The saturation field of a spin-(3/2, ½) Heisenberg strip with two sites, one triangle and two squares per cell

Each cell n ∈ ℤ has spins aₙ and bₙ of lengths 3/2 and ½ (ħ = 1), and

H = H₀ − h Sᶻ_total, with H₀ = Σₙ [aₙ·aₙ₊₁ + aₙ·bₙ₊₁ + bₙ·aₙ₊₂ + aₙ·aₙ₊₂].

Bracket h_sat, the least h at which the polarized state is a ground state.

Upper bounds are rounded up.

The polarized state has ⟨H₀⟩ = 2 × 9/4 + 2 × 3/4 = 6 per cell. A magnon (one spin lowered by a step) of momentum k costs an eigenvalue of h + T, where the Hermitian matrix T has

T_aa = −7 + 3 cos k + 3 cos 2k, T_bb = −3, T_ab = 0.5√3 (e^(ik) + e^(−2ik)).

With u = cos k, det(h + T) = h² + 6u²h + 3uh − 13h − 6u³ − 18u² − 4.5u + 28.5. This is h(h − 4) at k = 0 and (h − 7)(h − 3) at k = π. Over all k, the largest root in h occurs at k ≈ 0.591π. Below it a magnon lowers the energy, so h_sat ≥ h₁ ≈ 10.71053.

For each spin let ν = s − Sᶻ and β = S⁺/√(2s). Then, summing the quadratic form over sites, H = const + β†(h + T)β + V, with

V = Σₙ [ν(aₙ)ν(aₙ₊₁) + ν(aₙ)ν(bₙ₊₁) + ν(bₙ)ν(aₙ₊₂) + ν(aₙ)ν(aₙ₊₂) + (h − 7) ν(aₙ)(ν(aₙ) − 1)/3].

Every part is nonnegative at h₁, so h_sat = h₁ exactly.

For comparison, H is the sum of the translates of

K = (1/2) (a₁·a₂ + a₂·a₃) + a₁·b₂ + b₁·a₃ + a₁·a₃ − h[(1/3) (aᶻ₁ + aᶻ₂ + aᶻ₃) + (1/2) (bᶻ₁ + bᶻ₂)],

whose polarized state lies below all its states with 1, 2, 3 and 4 magnons beyond h ≈ 13.192, 11.667, 10.119 and 8.316 respectively (no larger number needs more than the highest of these), so h_sat ≤ 13.192. Adding to K the best terms that cancel between translates gives 10.71054.

With coupling g on aₙ·aₙ₊₂, the cluster a₁…b₃ confirms each h₁ as h_sat to 0.00001:

g | h₁ | reached at
−1 | 7 | k = π
0.25 | 7.4480 | k ≈ 0.743π
0.5 | (43 + √553)/8 ≈ 8.3145 | cos k = −1/2
1.5 | 13.4662 | k ≈ 0.560π
2 | 16.3432 | k ≈ 0.544π
3 | 22.2231 | k ≈ 0.529π